Li²⁺ in a spherical cavity with a Robin wall: local-energy bounds

In atomic units, H = −½∇² − 3/r acts in the 3D continuum region r < 2, with ∂ψ/∂r = −0.25ψ at r = 2. Bound E, the second level with ℓ = 0, from both sides. Levels are counted within that sector.

Bounds are rounded outwards (lower ones down, upper ones up). Gaps come from the printed numbers.

Put r = 2x and write the radial function as f(x). On 0 < x < 1,
  Hf = [−x f″ − 2f′ − 12f]/(8x).
The boundary condition is f′(1) = −½f(1). Any such f with one simple node and a bounded local energy e = Hf/f is the second eigenfunction of H − e, with eigenvalue 0, so E lies between the extremes of e. The node is put at x = 1/3. For e to stay finite, f needs f′(0) = −6f(0) (the cusp) and f″(1/3) = −6f′(1/3).

The simplest choice is f = 29 − 174x + 368x² − 366x³ + 135x⁴ = (1 − 3x)(29 − 87x + 107x² − 45x³). Then e = (−30 − 96x + 135x²)/(58 − 174x + 214x² − 90x³), which is least near x = 0.58 and greatest at x = 1, so −3.50 ≤ E ≤ 1.125.

Degree 5 allows:
  f = (1 − 3x)(49 − 147x + 197x² − 125x³ + 30x⁴) = 49 − 294x + 638x² − 716x³ + 405x⁴ − 90x⁵,
  f′ = −294 + 1276x − 2148x² + 1620x³ − 450x⁴,
  f″ = 1276 − 4296x + 4860x² − 1800x³,
  8x·Hf = −300x + 936x² + 492x³ − 2160x⁴ + 1080x⁵,
  e = (−75 + 9x + 150x² − 90x³)/(98 − 294x + 394x² − 250x³ + 60x⁴).
Expand both polynomials in x^j(1 − x)^(4 − j):
j | numerator | denominator | ratio
0 | −75 | 98 | −0.77
1 | −291 | 98 | −2.97
2 | −273 | 100 | −2.73
3 | −63 | 48 | −1.31
4 | −6 | 8 | −0.75
The denominators are positive, so f has no other zero and e is a weighted mean of the ratios. Rows 1 and 4 prove −2.97 ≤ E ≤ −0.75. Subdivision sharpens that to −2.05 ≤ E ≤ −0.75, with e least near x = 0.56.

Degree 6 does better:
  f = (1 − 3x)(64 − 192x + 275x² − 227x³ + 105x⁴ − 21x⁵) = 64 − 384x + 851x² − 1052x³ + 786x⁴ − 336x⁵ + 63x⁶,
  f′ = −384 + 1702x − 3156x² + 3144x³ − 1680x⁴ + 378x⁵,
  f″ = 1702 − 6312x + 9432x² − 6720x³ + 1890x⁴,
  8x·Hf = −498x + 2412x² − 3096x³ + 648x⁴ + 1386x⁵ − 756x⁶,
  e = (−249 + 459x − 171x² − 189x³ + 126x⁴)/(256 − 768x + 1100x² − 908x³ + 420x⁴ − 84x⁵).
Expand both polynomials in x^j(1 − x)^(5 − j):
j | numerator | denominator | ratio
0 | −249 | 256 | −0.973
1 | −786 | 512 | −1.535
2 | −825 | 588 | −1.403
3 | −438 | 344 | −1.273
4 | −174 | 112 | −1.554
5 | −24 | 16 | −1.500
Rows 4 and 0, rounded outwards, prove −1.554 ≤ E ≤ −0.972.

The next level in the sector is Δ ≈ 3.85 higher. Polynomials that share a numerical solution's node, near x = 0.3423, are fitted to flatten e about its energy. Checked exactly, they give:
degree | lower | upper | gap/Δ | seconds
6 | −1.48 | −1.30 | 0.047 | 0.01
8 | −1.4210 | −1.4178 | 8.3e-4 | 0.02
10 | −1.419581 | −1.419546 | 9.1e-6 | 0.02
12 | −1.41956304 | −1.41956281 | 6.0e-8 | 0.04

At E ≈ −1.420 the eigenfunction's series begins 1 − 6x + 13.9x² − 19.6x³ + 19.6x⁴ − 15.3x⁵, and f/64 begins 1 − 6x + 13.3x² − 16.4x³ + 12.3x⁴ − 5.25x⁵. The printed f of degree 6 has ⟨r⟩ ≈ 1.470, against 1.476 for the eigenfunction (both uncertified). Its bounds are 0.15 Δ apart, while its mean energy is only 7.4e-5 Δ above E (from unrounded values). With the node held at 1/3, the fit of degree 12 gives only −1.48 ≤ E ≤ −1.04, a gap of 0.11 Δ.

Local-energy bounds on the lowest level at four values of ℓ:
ℓ | lower | upper
0 | −4.5084 | −4.5083
1 | −1.4146 | −1.4145
2 | −0.2813 | −0.2812
3 | 0.9972 | 0.9973
So E lies above the lowest level of ℓ = 0, and below every level of ℓ = 1, 2 and 3.